20 bosons with linear and harmonic forces in 2D

In the 2D continuum (ħ = 1), 20 bosons have H = Σ pᵢ²/2 + Σ (rᵢⱼ + rᵢⱼ²/10), with 190 pairs. Bound the lowest energy E at zero total momentum.

Final and intermediate bounds are rounded outwards (lower ones down, upper ones up), with their coefficients rounded in the safe direction. Gaps come from the printed numbers.

1. Hall and Post's identity. At zero total momentum Σ pᵢ² = Σ (pᵢ − pⱼ)²/20, so H is 1/10 of a sum over pairs of h = −∇² + 10r + r².

2. A Coulomb envelope. Positive powers of r are convex in 1/r, so they lie above their tangents, and −∇² − g/r ≥ −g²/(2ℓ + 1)² at angular momentum ℓ.
Touching at r = 0.36, h ≥ −∇² + 7.5888 − 1.389312/r ≥ 7.5888 − 1.389312²/1 ≥ 5.658.
So E ≥ 19·5.658 ≥ 107.50.

3. Local energies. If φu > 0 and Q = r(h − ε)(φu)/φ ≥ 0, then h ≥ ε at that angular momentum, by Barta's inequality. The polynomial u is the series solution of Q = 0, cut off and rounded down.
ε = 7.7, φ = exp(−2.1r − 0.4r²): Q = −ru″ − (1 − 4.2r − 1.6r²)u′ + (2.1 − 10.51r + 6.64r² + 0.36r³)u.
Then u = 1 + 2.1r gives Q ≥ 2.72r − 12.1r² + 14.3r³ + 0.756r⁴ ≥ 0, as 12.1² ≤ 4·2.72·14.3.
ε = 8.21, φ = exp(−2.9r − 0.4r²): Q = −ru″ − (1 − 5.8r − 1.6r²)u′ + (2.9 − 15.02r + 5.36r² + 0.36r³)u.
Then u = 1 + 2.9r + 2.55r² gives Q ≥ 0.01r + 3.417r² − 14.24r³ + 14.71r⁴ + 0.918r⁵ ≥ r²(r − 0.464)²(15.56 + 0.918r), term by term.
ε = 8.35, φ = exp(−3.5r − 0.4r²): Q = −ru″ − (1 − 7r − 1.6r²)u′ + (3.5 − 19r + 4.4r² + 0.36r³)u.
Then u = 1 + 3.5r + 4.437r² + 2.349r³ gives Q ≥ 0.002r + 0.0065r² + 3.2059r³ − 12.573r⁴ + 11.932r⁵ + 0.84564r⁶ ≥ r³(r − 0.501)²(12.77 + 0.84564r), term by term.
ε = 8.412, φ = exp(−4.7r − 0.4r²): Q = −ru″ − (1 − 9.4r − 1.6r²)u′ + (4.7 − 28.902r + 2.48r² + 0.36r³)u.
Then u = 1 + 4.7r + 9.34r² + 10.4r³ + 7.13r⁴ + 3.03r⁵ + 0.704r⁶ gives Q ≥ 0.008r + 0.0506r² + 0.03932r³ + 0.0434r⁴ + 0.02214r⁵ + 1.107r⁶ − 3.508r⁷ + 2.836r⁸ + 0.2534r⁹ ≥ 0, as 3.508² ≤ 4·1.107·2.836.
The first polynomial gives E ≥ 19·7.7 = 146.3, and the last E ≥ 19·8.412 ≥ 159.82.

4. A trial state. With all 20 in exp(−r²/2), the relative motion has the oscillator energy 19, half of it kinetic, and Σ⟨rᵢⱼ⟩ = 190·√(π/2) ≤ 238.13 and Σ⟨rᵢⱼ²⟩ = 190·2 = 380.

5. The upper bound. Stretching that state by t gives ⟨H⟩ ≤ 19/(2t²) + 238.13t + 38t². At t = 0.41, E ≤ 160.54.

Result: 159.82 ≤ E ≤ 160.54. Relative to the trial state's kinetic energy, (19/2)/0.41² ≈ 56.5, the gaps are 93.9% (Coulomb envelope), 25.2% (first polynomial) and 1.3% (last polynomial). The pair's numerical solution, which guided each ε, would give 160.05 (uncertified).

Second case. 20 bosons have H = Σ pᵢ²/2 + Σ (rᵢⱼ + rᵢⱼ²), with 190 pairs.

1. Hall and Post's identity. At zero total momentum Σ pᵢ² = Σ (pᵢ − pⱼ)²/20, so H is 1/10 of a sum over pairs of h = −∇² + 10r + 10r².

2. A Coulomb envelope.
Touching at r = 0.31, h ≥ −∇² + 9.083 − 1.55682/r ≥ 9.083 − 1.55682²/1 ≥ 6.65.
So E ≥ 19·6.65 ≥ 126.3.

3. Local energies.
ε = 10.4, φ = exp(−1.9r − 1.2r²): Q = −ru″ − (1 − 3.8r − 4.8r²)u′ + (1.9 − 9.21r + 0.88r² + 4.24r³)u.
Then u = 1 + 1.9r gives Q ≥ 1.62r − 7.50r² + 5.91r³ + 8.05r⁴ ≥ r(r − 0.37)²(11.8 + 8.05r), term by term.
ε = 10.71, φ = exp(−2.6r − 1.2r²): Q = −ru″ − (1 − 5.2r − 4.8r²)u′ + (2.6 − 12.67r − 2.48r² + 4.24r³)u.
Then u = 1 + 2.6r + 1.9r² gives Q ≥ 0.01r + 1.75r² − 8.05r³ + 6.31r⁴ + 8.05r⁵ ≥ r²(r − 0.373)²(12.31 + 8.05r), term by term.
ε = 10.83, φ = exp(−3.3r − 1.2r²): Q = −ru″ − (1 − 6.6r − 4.8r²)u′ + (3.3 − 16.92r − 5.84r² + 4.24r³)u.
Then u = 1 + 3.3r + 3.937r² + 2.124r³ gives Q ≥ 0.002r + 0.0085r² + 5.2135r³ − 14.353r⁴ + 4.2887r⁵ + 9.0057r⁶ ≥ r³(r − 0.59)²(14.9 + 9.0057r), term by term.
The first polynomial gives E ≥ 19·10.4 = 197.6, and the last E ≥ 19·10.83 ≥ 205.7.

4. A trial state. As in the last case.

5. The upper bound. Stretching that state by t gives ⟨H⟩ ≤ 19/(2t²) + 238.13t + 380t². At t = 0.34, E ≤ 207.1.

Result: 205.7 ≤ E ≤ 207.1. Relative to the trial state's kinetic energy, (19/2)/0.34² ≈ 82.2, the gaps are 98.3% (Coulomb envelope), 11.6% (first polynomial) and 1.7% (last polynomial). The pair's numerical solution would give 206.9 (uncertified).